Two strictly correlated electrons in a dome-shaped dot with an exponential core

In the continuous plane, two electrons have a density ρ that is the sum of a part ∝ exp(−2r), holding 1, and a part ∝ (1 − r²/36) for r < 6, holding 1. Pairs at distance d repel with w = 1/d − 1/√(d² + 16). V is the least mean repulsion of any plan, a joint distribution of the two positions with density ρ.

Bounds on the repulsion are rounded outwards (lower ones down, upper ones up). Gaps come from the printed numbers.

The distance is at most r₁ + r₂, with equality on opposite sides of the centre. Its mean is therefore at most ∫rρ = 1·1 + 1·3.2 = 4.2, and as w is falling and convex, V ≥ w(∫rρ) ≥ 0.0656. Convexity also makes it best to match small radii with large ones, since swapping partners brings two distances closer together whenever one pair has both larger radii. With N(r) the mean number within r, the optimal plan has N(r₁) = t and N(r₂) = 2 − t, for t uniform in (0, 1). The two radii meet at r = 1.68.

To bound its energy, cut t into K equal slices. Since w is convex, a pair's mean repulsion in a slice is at least w at its mean distance (Jensen), and at most the chord of w there, drawn across all distances that the positions' ranges allow (w at the least, if they are unbounded). For K = 5, with the chords from unrounded radii:
t | inner radius | outer radius | mean distance | repulsion ≥ | ≤
0 to 0.2 | 0 to 0.400 | 4.47 to ∞ | 0.249 + 5.02 | 0.0386 | 0.0571
0.2 to 0.4 | 0.400 to 0.654 | 3.66 to 4.47 | 0.528 + 4.05 | 0.0539 | 0.0565
0.4 to 0.6 | 0.654 to 0.927 | 2.93 to 3.66 | 0.788 + 3.29 | 0.0701 | 0.0736
0.6 to 0.8 | 0.927 to 1.25 | 2.25 to 2.93 | 1.084 + 2.582 | 0.0884 | 0.0934
0.8 to 1 | 1.25 to 1.68 | 1.68 to 2.25 | 1.458 + 1.953 | 0.1029 | 0.1090

Averaging over the slices, with the last upper bound standing for V in gap/V:
K | V ≥ | V ≤ | gap/V | time
1 | 0.0656 | 0.3641 | 420% | <0.01 s
2 | 0.0697 | 0.1176 | 67% | <0.01 s
5 | 0.07078 | 0.07792 | 10% | 0.01 s
20 | 0.07103 | 0.07156 | 0.75% | 0.02 s
100 | 0.071045 | 0.071077 | 0.045% | 0.1 s
500 | 0.07104576 | 0.07104847 | 0.0038% | 0.6 s

The dual certificate is the Kantorovich potential u, with u′(r) = w′(r + f), where f is the partner's radius, and u(∞) = 0. Then u(r₁) + u(r₂) − w(d) is greatest on the plan, where it equals 0.2419, so V = ∫ρu − 0.2419. Uncertified values:
r | N(r) | f | w(r + f) | u(r) | u(f)
0.073 | 0.010 | 5.695 | 0.0309 | 0.2410 | 0.0318
0.17 | 0.048 | 5.306 | 0.0352 | 0.2396 | 0.0375
0.33 | 0.148 | 4.71 | 0.0430 | 0.2367 | 0.0482
0.53 | 0.302 | 4.04 | 0.0542 | 0.2320 | 0.0642
0.72 | 0.450 | 3.47 | 0.0660 | 0.2260 | 0.0819
0.93 | 0.602 | 2.92 | 0.0796 | 0.2176 | 0.1040
1.2 | 0.770 | 2.345 | 0.0950 | 0.2038 | 0.1330
1.5 | 0.922 | 1.886 | 0.1045 | 0.1857 | 0.1608
1.8 | 1.046 | 1.572 | 0.1054 | 0.1663 | 0.1811
2.6 | 1.306 | 1.071 | 0.0882 | 0.1194 | 0.2108
3.7 | 1.611 | 0.641 | 0.0610 | 0.0742 | 0.2287
4.7 | 1.850 | 0.333 | 0.0431 | 0.0484 | 0.2367